Is there a complete gap above band 2 of a hexagonal lattice with plane group p6mm?

An atom in the infinite continuum has H = −∇² + V with

V = 0.4 [cos x + cos y + cos(x − y)] + 0.1 [cos 3x + cos 3y + cos(3x − 3y)].

The coordinates are the phases bᵢ·r of the cell's reciprocal basis, so ∇² = ∂x² + ∂x∂y + ∂y², with energies in units of ħ²b₁²/2m. Reciprocal vectors G = (h, j) have integer entries, and |G|² = h² + hj + j². Bound Δ = min E₃(k) − max E₂(k), over the whole Brillouin zone of the primitive cell.

Bounds are rounded outwards (lower ones down, upper ones up), and squared distances are rounded up. Percentages and bounds on Δ come from the printed numbers, unless marked “before rounding” or “by slope”.

Term by term V ≥ −(0.4×3 + 0.1×3) = −1.5, and subdividing the cell proves V ≥ v = −0.607.

Symmetry and time reversal leave 1/12 of the zone, a triangle with corners Γ = (0, 0), M = (1/2, 0) and K = (1/3, 1/3), where |k|² ≤ 1/3. Plane waves up to a cutoff give upper bounds. On the rest H(k) ≥ d(G) = (|G| − |k|max)² − 0.607. If every d exceeds 0.9, subtracting Σ V|G⟩⟨G|V/(d − 0.9) over them (Schur) gives a lower matrix, whose levels below 0.9 are lower bounds at every k. Where a coarse search puts the edges, the two matrices give:

G² up to | waves | least d | E₂ at Γ | E₃ at K
3 | 13 | (√4 − 0.577)² − 0.607 ≈ 1.4 | [0.5537, 0.6001] | [0.4896, 0.5251]
4 | 19 | (√7 − 0.577)² − 0.607 ≈ 3.7 | [0.5911, 0.5934] | [0.5142, 0.5203]
13 | 55 | (√16 − 0.577)² − 0.607 ≈ 11.1 | [0.59209, 0.59236] | [0.51650, 0.51669]
27 | 97 | (√28 − 0.577)² − 0.607 ≈ 21.6 | [0.5921843, 0.5921844] | [0.5165332, 0.5165336]

With 97 waves, the symmetry points and corners show that Δ ≤ 0.5166 − 0.5921 = −0.0755:

k | levels for V = 0 | lower bands, roughly | E₂ | E₃
Γ | 0, 1 (×6) | −0.162 | [0.5921, 0.5922] | [0.7628, 0.7629]
M | 1/4 (×2), 3/4 (×2) | −0.009 | [0.1477, 0.1478] | [0.6499, 0.6500]
K | 1/3 (×3) | 0.071 | [0.0705, 0.0706] | [0.5165, 0.5166]

In between, use that H(k) − |k|² is affine in k. Cut the domain into six cells and freeze the two lowest states of each centre. Their top Ritz value is at least E₂ and convex in k, so the corners prove E₂ ≤ 0.6213:

corners | top Ritz value there
Γ, (1/8, 0), (1/24, 1/24) | 0.6213, 0.5042, 0.5527
(1/24, 1/24), (1/8, 0), (1/12, 1/12) | 0.5535, 0.4993, 0.4727
(1/12, 1/12), (1/4, 0), (1/6, 1/6) | 0.4761, 0.3653, 0.3145
(1/8, 0), (1/4, 0), (1/12, 1/12) | 0.4934, 0.3518, 0.4838
(1/6, 1/6), M, K | 0.3209, 0.1929, 0.1137
(1/4, 0), M, (1/6, 1/6) | 0.3486, 0.1549, 0.3413

For E₃, cut the domain afresh, and in each cell add to the lower matrix a large multiple of the projector on the centre's two lowest states. That has rank two, so the least eigenvalue μ is still at most E₃. For any point c, μ − |k − c|² is concave in k, so its least value at the corners bounds the whole cell. With rounded entries this gives E₃ ≥ 0.4964:

corners | μ there | c | squared distance to c | least difference
Γ, M, (1/6, 1/6) | 0.6867, 0.6391, 0.6150 | (0.29, 0.02) | 0.0903, 0.0403, 0.0187 | 0.5963
(1/6, 1/6), (1/3, 1/12), (1/4, 1/4) | 0.6332, 0.6136, 0.5462 | (1/4, 1/4) | 0.0209, 0.0209, 0 | 0.5462
(1/4, 1/4), (1/3, 1/12), K | 0.5499, 0.6030, 0.4964 | K | 0.0209, 0.0625, 0 | 0.4964
(1/3, 1/12), (5/12, 1/6), (1/3, 5/24) | 0.6241, 0.5617, 0.5442 | (1/3, 5/24) | 0.0157, 0.0053, 0 | 0.5442
(1/3, 1/12), M, (5/12, 1/6) | 0.6290, 0.6407, 0.5548 | (5/12, 1/6) | 0.0209, 0.0209, 0 | 0.5548
(1/3, 5/24), (5/12, 1/6), K | 0.5465, 0.5559, 0.5031 | K | 0.0157, 0.0209, 0 | 0.5031

Conversely, E₂ ≥ 0.59218432 at Γ and E₃ ≤ 0.51653353 at K, so Δ ≤ −0.07565079. The slack is the distance to that, as a share of its size. Now bisect the worst cell repeatedly, each half keeping its parent's bound if that is better. Here the corner values and distances aren't rounded. For comparison, the last column uses only that √(E + 0.607) has slope at most 1 in k, with at least as many cells.

cells | max E₂ ≤ | min E₃ ≥ | Δ ≥ | slack | time | Δ ≥, by slope
1 + 1 | 0.7072 | 0.4457 | −0.2615 | 246% | 9 ms | −1.0275
6 + 6 | 0.6213 | 0.4964 | −0.1249 | 65% | 57 ms | −0.4071
24 + 24 | 0.592185 | 0.516487 | −0.075698 | 0.062% | 0.2 s | −0.1636
24 + 100 | 0.59218456 | 0.51653325 | −0.07565131 | 0.00069% | 0.8 s | −0.1014

So −0.07565131 ≤ Δ ≤ −0.07565079, and the bands overlap. Before rounding, the cutoff's uncertainty in the two levels behind the upper bound makes up 63% of this interval. Discarding the cells whose bounds rule them out puts the maximum within 0.00025 of Γ and the minimum within 0.00057 of K, up to symmetry, so the overlap is indirect.

The same proof at other depths gives:

V scaled by | max E₂ | min E₃ | Δ
0.5 | [0.7979, 0.7980] | [0.4795, 0.4796] | [−0.3185, −0.3183]
1 | [0.59218432, 0.59218456] | [0.51653325, 0.51653353] | [−0.07565131, −0.07565079]
1.5 | [0.3834, 0.3835] | [0.4677, 0.4678] | [0.0842, 0.0844]
2 | [0.1721, 0.1722] | [0.3661, 0.3662] | [0.1939, 0.1941]

The gap opens between 1 and 1.5 times this depth.